Bounds from concavity in the Hubbard model on the chain at n = 1/2

Spin-½ electrons move on an infinite one-dimensional lattice. The bonds are j–(j+1). Each site has two bonds.

  H = −Σ_bonds t T_ij + Σ_sites U d_i,

with T_ij = Σ_σ (c†_iσ c_jσ + h.c.), n_i = n_i↑ + n_i↓ and d_i = n_i↑ n_i↓. Here t = 1 and U = 3. There are n = 1/2 electrons per site, and e is the ground-state energy per site. What do energy bounds at other values of U prove about w = ⟨∂H/∂U⟩ per site, in any ground state at U = 3?

Bounds on e and w are rounded outwards (lower ones down, upper ones up), and a tiny safety margin can shift even round values. Gaps come from the printed numbers.

Here w = ⟨d_i⟩, averaged over equivalent terms. The ground state at U = 3 is a trial state at any other U, so e(U) ≤ e(3) + (U − 3)w. A lower bound at a larger U therefore limits w from below, and one at a smaller U from above.

Lower bounds come from Anderson's argument. In a symmetry-averaged state equivalent terms have equal means, so one cell of H − μ Σ n_i has the same mean as any cluster operator h with the same total coefficient for each type of term. That mean is at least the lowest level of h over all particle numbers. The coefficients are optimized on the sites 0 1 2 3, and then on 0 1 2 3 4 5 6 7, there with T_ij and S_i·S_j allowed on further pairs (S_i the spin at i), in 8 s a point. Upper bounds are from matrix-product states of bond dimension up to 56. The gap between the two is given relative to the energy that the upper bound gains over uncorrelated sites, filled at random so as to minimize just the on-site terms. These have energy 0.

At U = 3, with sites numbered from 1 as listed, the coefficients on four sites, at μ = −0.64, round to
  h = −0.5(T_12 + T_34)/2 − 0.5 T_23 + 0.49(d_1 + d_4)/2 + 2.51(d_2 + d_3)/2 + 0.01(n_1 + n_4)/2 + 0.63(n_2 + n_3)/2.
With 0, 1, 2, … electrons the lowest levels are about 0.00, −0.36, −0.557, −0.556, −0.45, −0.03, 0.50, 2.18, 4.28. The proved minimum gives e ≥ −0.5573 − 0.64 × 0.5 = −0.8773.

At U = 6, the coefficients on four sites, at μ = −0.3, round to
  h = −0.5(T_12 + T_34)/2 − 0.5 T_23 + 1.11(d_1 + d_4)/2 + 4.89(d_2 + d_3)/2 − 0.07(n_1 + n_4)/2 + 0.37(n_2 + n_3)/2.
The levels are about 0.00, −0.46, −0.673, −0.671, −0.42, 0.20, 0.92, 3.45, 6.60. The proved minimum gives e ≥ −0.6729 − 0.3 × 0.5 = −0.8229.

The table's other lower bounds, including all those on 8 sites, come from separate certificates that are not shown. Unless stated otherwise, what follows uses the better lower bound in each row.
U | lower bound, 4 sites | lower bound, 8 sites | upper bound | gap
0 | −1.0001 | −0.9239 | – | –
0.75 | −0.9583 | −0.8823 | – | –
1.5 | −0.9251 | −0.8494 | −0.8256 | 2.9%
2.25 | −0.8987 | −0.8234 | – | –
3 | −0.8773 | −0.8026 | −0.7791 | 3.0%
4.5 | −0.8453 | −0.7720 | – | –
6 | −0.8229 | −0.7510 | −0.7286 | 3.1%
9 | −0.7940 | −0.7249 | – | –
12 | −0.7764 | −0.7095 | – | –

The chords from U = 3 are:
  to 0: w ≤ (−0.7791 + 0.9239)/3 ≤ 0.049
  to 0.75: w ≤ (−0.7791 + 0.8823)/2.25 ≤ 0.046
  to 1.5: w ≤ (−0.7791 + 0.8494)/1.5 ≤ 0.047
  to 2.25: w ≤ (−0.7791 + 0.8234)/0.75 ≤ 0.060
  to 4.5: w ≥ (−0.7720 + 0.7791)/1.5 ≥ 0.004
  to 6: w ≥ (−0.7510 + 0.7791)/3 ≥ 0.009
  to 9: w ≥ (−0.7249 + 0.7791)/6 ≥ 0.009
  to 12: w ≥ (−0.7095 + 0.7791)/9 ≥ 0.007
So 0.009 ≤ w ≤ 0.046, from U = 6 and 0.75. The trial state has 0.025 (uncertified). With four sites the range is 0.000 to 0.074. The short chord to 4.5 is not the best, and over so small a step the gap 0.0235 amounts to 0.016 in w.

At U = 1.5 the best chords go to 4.5 and 0: w ≥ (−0.7720 + 0.8256)/3 ≥ 0.017 and w ≤ (−0.8256 + 0.9239)/1.5 ≤ 0.066, against 0.039 in the trial state.
At U = 6 the best chords go to 12 and 3: w ≥ (−0.7095 + 0.7286)/6 ≥ 0.003 and w ≤ (−0.7286 + 0.8026)/3 ≤ 0.025, against 0.011 in the trial state.
These two ranges overlap, so they do not prove that w changes at all. Concavity also fills in the table: e(3.75) is at least the average of −0.8026 and −0.7720, so at least −0.7873, and at most −0.7791 + 0.75 × (0.046) ≤ −0.7446.